Temple and Schur bounds for Mn₄Cu as a four-armed star

Site 1 is Cu²⁺ (s = 1/2); sites 2, 3, 4, 5 are Mn²⁺ (s = 5/2). H = Σ J Sᵢ·Sⱼ over 4 bonds (model values, cm⁻¹):
J = 20 on 1–2, 1–4
J = 18 on 1–5
J = 15 on 1–3
Bound E(S), the lowest energy of total spin S, and find the ground state's spin.

Bounds are rounded outwards (lower ones down, upper ones up), and the terms of Schur's sum are rounded up. Errors and differences come from the printed numbers.

With S(…) summing spins, H is H₀ = 18 S₁·S(2,3,4,5) plus V = 2 S₁·S₂ − 3 S₁·S₃ + 2 S₁·S₄. If S(2,5), S(2,4,5) and S(2,3,4,5) have spins a, b and c, H₀ has Kambe's levels ε = −9 c(c+1) + 9 S(S+1) − 6.75. Piece by piece,
  2 S₁·S(2,4) ≥ −2×(1/2)×(5 + 1) = −6
  −3 S₁·S₃ ≥ −3×(1/2)×(5/2) = −3.75
So V ≥ −6 − 3.75 = −9.75.

By Weyl, a sector's nth level is at least its nth ε − 9.75; ρ is this bound for n = 2. Its first Kambe state has ⟨H⟩ = η ≥ E, where each bond of V adds J × projection factors × the dot product of the groups it joins. V's squared elements w to other states follow from 6j symbols, and only nonzero ones are listed. Temple gives E ≥ η − Σw/(ρ − η) if η < ρ. The Schur complement gives E ≥ L if L < ρ and Σ w/(ε − 9.75 − L) ≤ η − L.

S = 19/2, 4 multiplets: (a, b, c) = (5, 15/2, 10) at ε = −99, (4, 13/2, 9) at 81, (5, 13/2, 9) at 81, (5, 15/2, 9) at 81.
  η = −99 + 2×(1/4)×(−11/2) − 3×(1/4)×(−11/2) + 2×(1/4)×(−11/2) = −100.375, and ρ = 71.25.
  To (4, 13/2, 9) at 81: w = 2²×21/32 = 2.625
  To (5, 13/2, 9) at 81: w = (2 − 2×2)²×7/32 = 0.875
  To (5, 15/2, 9) at 81: w = (2 + 3×3 + 2)²×7/64 = 18.484375
  Temple: E ≥ −100.375 − 21.984375/171.625 ≥ −100.5031.
  Schur: L = −100.503 works, as 2.625/171.753 + 0.875/171.753 + 18.484375/171.753 ≤ 0.01528358 + 0.00509453 + 0.10762185 = 0.12799996 ≤ 0.128.

S = 17/2, 9 multiplets: (a, b, c) = (4, 13/2, 9) at ε = −90, (5, 13/2, 9) at −90, (5, 15/2, 9) at −90, (3, 11/2, 8) at 72, …
  η = −90 + 2×(2/9)×(−5) − 3×(5/18)×(−5) + 2×(5/18)×(−5) = −545/6, between −90.8334 and −90.8333. The lowest ε is degenerate, so Weyl's E ≥ −99.75 stands.

Diagonalization certifies −100.4950 ≤ E(19/2) ≤ −100.4949. Errors from that upper end, relative to η − E ≈ −100.375 + 100.4949 = 0.1199, with Schur and Ritz keeping the lowest Kambe states exactly:
  Weyl: ≥ −108.75 (6885%)
  Temple: ≥ −100.5031 (6.8%)
  1 state: ≥ −100.503 (6.8%), ≤ −100.375 (100%)
Second-order perturbation theory, −100.375 − 2.625/180 − 0.875/180 − 18.484375/180 ≈ −100.4971, is too low by 1.8% of η − E.

For other spins Weyl gives E(15/2) ≥ −90.75 from (3, 11/2, 8), E(13/2) ≥ −81.75 from (2, 9/2, 7), E(11/2) ≥ −72.75 from (1, 7/2, 6), and no less for the rest. So S = 19/2 is lowest, by between −99.75 + 100.4949 = 0.7449 and −90.8333 + 100.495 = 9.6617 cm⁻¹.